Diamagnetism and the Landau bound combined

(a) A particle in the plane has H = Π² + V, where Π = p − A and ħ = 2m = 1. The field curl A is B = 3r + 1, and V = r². Enclose its lowest energy E₀ over all angular momenta.
(b) As in (a), with B = 3r + 4.

Bounds are rounded outwards (lower ones down, upper ones up). Gaps and percentages come from the rounded numbers as printed.

(a) As [Π₁, Π₂] = iB, Π² − B is a square. By the diamagnetic inequality also Π² ≥ div W − W² for any radial field W, with div W = W′ + W/r. Mixing them in shares θ and 1 − θ gives H ≥ U = V + θB + (1 − θ)(div W − W²).

θ = 1 has U = r² + 3r + 1, and so E₀ ≥ 1.

θ = 0 with W = r has
  U = r² + (2 − r²) = 2
so E₀ ≥ 2.

θ = 2/3 with W = 5r/3 + 2/3 has
  U = r² + (2/3)(3r + 1) + (1/3)(−25r²/9 − 20r/9 + 26/9 + 2/(3r)) = 2r²/27 + 34r/27 + 44/27 + 2/(9r)
  r(U − 8/3) = 2r³/27 + 34r²/27 − 28r/27 + 2/9 = (98/81)(r − 3/7)² + 2r³/27 + 4r²/81 ≥ 0
so E₀ ≥ 8/3 > 2.666.

Upper bound. Take A azimuthal, of size r² + r/2. Radial states see the potential r⁴ + r³ + 5r²/4. The state ψ = e^(−a²r²/2) has ⟨rⁿ⁺²⟩/⟨rⁿ⟩ = (n + 2)/(2a²) and ⟨r⟩ = √π/(2a), and kinetic energy a². So ⟨H⟩ = a² + 2/a⁴ + 3√π/(4a³) + 5/(4a²), which has a minimum near a = 1.46, and a = 3/2 gives E₀ ≤ 9/4 + 32/81 + 2√π/9 + 5/9 = 1037/324 + 2√π/9 < 3.595.

So 2.666 ≤ E₀ ≤ 3.595, a gap of 30% of ⟨Π²⟩ (3.09). Numerically (uncertified) E₀ ≈ 3.5677. On the same scale the lower bounds 1.000, 2.000 and 2.666 miss it by 83%, 51% and 29%, and the upper by 0.88%.

(b) θ = 1 has U = r² + 3r + 4, and so E₀ ≥ 4.

θ = 0 with W = r has
  U = r² + (2 − r²) = 2
so E₀ ≥ 2.

θ = 9/10 with W = 3r + 1 has
  U = r² + (9/10)(3r + 4) + (1/10)(−9r² − 6r + 5 + 1/r) = r²/10 + 21r/10 + 41/10 + 1/(10r)
  r(U − 5) = r³/10 + 21r²/10 − 9r/10 + 1/10 = (81/40)(r − 2/9)² + r³/10 + 3r²/40 ≥ 0
so E₀ ≥ 5.

Upper bound. Take A azimuthal, of size r² + 2r. Radial states see the potential r⁴ + 4r³ + 5r². The state ψ = e^(−a²r²/2) has ⟨rⁿ⁺²⟩/⟨rⁿ⟩ = (n + 2)/(2a²) and ⟨r⟩ = √π/(2a), and kinetic energy a². So ⟨H⟩ = a² + 2/a⁴ + 3√π/a³ + 5/a², which has a minimum near a = 1.81, and a = 7/4 gives E₀ ≤ 49/16 + 512/2401 + 192√π/343 + 80/49 < 5.901.

So 5.000 ≤ E₀ ≤ 5.901, a gap of 16% of ⟨Π²⟩ (5.57). Numerically (uncertified) E₀ ≈ 5.8758. On the same scale the lower bounds 4.000, 2.000 and 5.000 miss it by 34%, 70% and 16%, and the upper by 0.45%.